Model of an ion on its first red and second blue sidebands with a Kerr term: which of two sectors lies lower

A doublet (σz = ±1, σ₊ = σ₋† = |↑⟩⟨↓|) couples to an untruncated oscillator a. In units of a's quantum,
H = a†a + 2.5σz + 0.5a†²a² + 1.5(aσ₊ + a†σ₋) + 0.6(a†²σ₊ + a²σ₋).
E₁ is the lowest energy among the states that H connects to |0,↓⟩ (no quanta), and E₂ the same for |0,↑⟩. Enclose E₂ − E₁.

Bounds, which may include a small safety margin, are rounded outwards (lower ones down, upper ones up), and pivots are rounded down. Gaps come from the printed numbers.

First sector. aσ₊ annihilates |0,↓⟩, and a†²σ₊ and a†σ₋ alternately generate |0,↓⟩, |2,↑⟩, |3,↓⟩, |5,↑⟩, |6,↓⟩, …. In this chain d(n) = ⟨n|H|n⟩ and β(n) = ⟨n−1|H|n⟩², counting sites from 0.
|3j,↓⟩: d(2j) = 3j − 2.5 + 0.5(3j)(3j−1) = 4.5j² + 1.5j − 2.5, β(2j) = 2.25(3j).
|3j+2,↑⟩: d(2j+1) = (3j+2) + 2.5 + 0.5(3j+2)(3j+1) = 4.5j² + 7.5j + 5.5, β(2j+1) = 0.36(3j+2)(3j+1).
Thus d = −2.5, 5.5, 3.5, 17.5, 18.5, 38.5, 42.5, 68.5, … and β = 0, 0.72, 6.75, 7.2, 13.5, 20.16, 20.25, 39.6, ….

Second sector. a²σ₋ annihilates |0,↑⟩, and a†σ₋ and a†²σ₊ alternately generate |0,↑⟩, |1,↓⟩, |3,↑⟩, |4,↓⟩, |6,↑⟩, ….
|3j,↑⟩: d(2j) = 3j + 2.5 + 0.5(3j)(3j−1) = 4.5j² + 1.5j + 2.5, β(2j) = 0.36(3j)(3j−1).
|3j+1,↓⟩: d(2j+1) = (3j+1) − 2.5 + 0.5(3j+1)(3j) = 4.5j² + 4.5j − 1.5, β(2j+1) = 2.25(3j+1).
Thus d = 2.5, −1.5, 8.5, 7.5, 23.5, 25.5, 47.5, 52.5, … and β = 0, 2.25, 2.16, 9, 10.8, 15.75, 25.92, 22.5, ….

In the first sector, ψ = (50, −6, 3) has Σψ² = 2545 and Σdψ² = −6250 + 198 + 31.5 = −6020.5, and the links subtract 2(300√0.72 + 18√6.75) ≥ 602.6, so ⟨H⟩ ≤ (−6020.5 − 602.6)/2545 ≤ −2.602. For any weight q > 0, a link can lower the energy by at most qψ(n)² + (β/q)ψ(n−1)², by a completed square. So H ≥ diag R, with R(n) = d(n) − q(n) − β(n+1)/q(n+1) and q(0) = 0. In the second sector, q(2j) = 4(3j) and q(2j+1) = 2(3j+1) give
R(2j) = 4.5j² + 1.5j + 2.5 − 4(3j) − 1.125 = 4.5j² − 10.5j + 1.375,
R(2j+1) = 4.5j² + 4.5j − 1.5 − 2(3j+1) − 0.09(3j+2) = 4.5j² − 1.77j − 3.68.
Beyond site 3, R(n) ≥ R(4) = −1.625 ≥ x = −2.202, so there the pivots of H − x, eliminated inwards by p(n) = d(n) − x − β(n+1)/p(n+1), are at least q(n). From q(4) = 24, rounding down:
p(3): 9.702 − 10.8/24 → 9.252
p(2): 10.702 − 9/9.252 → 9.729
p(1): 0.702 − 2.16/9.729 → 0.479
p(0): 4.702 − 2.25/0.479 → 0.004
All are positive, so E₂ ≥ −2.202 > −2.602 ≥ E₁.

Conversely, for E₂, ψ = (6, −20, 3, −1) has Σψ² = 446 and Σdψ² = 90 − 600 + 76.5 + 7.5 = −426, and the links subtract 2(120√2.25 + 60√2.16 + 3√9) ≥ 554.36, so ⟨H⟩ ≤ (−426 − 554.36)/446 ≤ −2.198. For E₁, q(2j) = 1.5(3j) and q(2j+1) = 3.2(3j+2) give
R(2j) = 4.5j² + 1.5j − 2.5 − 1.5(3j) − 0.1125(3j+1) = 4.5j² − 3.3375j − 2.6125,
R(2j+1) = 4.5j² + 7.5j + 5.5 − 3.2(3j+2) − 1.5 = 4.5j² − 2.1j − 2.4.
Beyond site 3, R(n) ≥ R(4) = 8.7125 ≥ x = −2.605, and from q(4) = 9:
p(3): 20.105 − 13.5/9 → 18.605
p(2): 6.105 − 7.2/18.605 → 5.718
p(1): 8.105 − 6.75/5.718 → 6.924
p(0): 0.105 − 0.72/6.924 → 0.001
Hence 0.4 ≤ E₂ − E₁ ≤ −2.198 + 2.605 = 0.407.

With more digits, and the two gaps' sum relative to the splitting of about 0.403:
last site kept | E₁ | E₂ | both gaps/splitting | decided | time
1 | [−2.609, −2.589] | [−4.63, −1.99] | 6.6 | no | 8 ms
2 | [−2.6042, −2.6029] | [−2.204, −2.182] | 0.058 | yes | 6 ms
3 | [−2.603997, −2.603909] | [−2.20070, −2.19978] | 0.0025 | yes | 7 ms
4 | [−2.6039461, −2.6039446] | [−2.200675, −2.200633] | 1.1e-4 | yes | 7 ms
5 | [−2.603945562, −2.603945527] | [−2.20065406, −2.20065350] | 1.5e-6 | yes | 7 ms
So 0.40329146 ≤ E₂ − E₁ ≤ 0.40329207 from the last row, against 1 without the coupling. The last row's upper states have ⟨a†a⟩ ≈ 0.0389 and ⟨σz⟩ ≈ −0.970, against ⟨a†a⟩ ≈ 0.957 and ⟨σz⟩ ≈ −0.779 (uncertified).

With the couplings scaled by λ:
λ | E₂ − E₁
0.25 | [0.957, 0.958]
0.5 | [0.834, 0.835]
0.75 | [0.644, 0.645]
1 | [0.403, 0.404]
1.25 | [0.129, 0.130]
1.5 | [−0.156, −0.155]
2 | [−0.604, −0.603]
Both levels are continuous in λ, so they cross between λ = 1.25 and 1.5.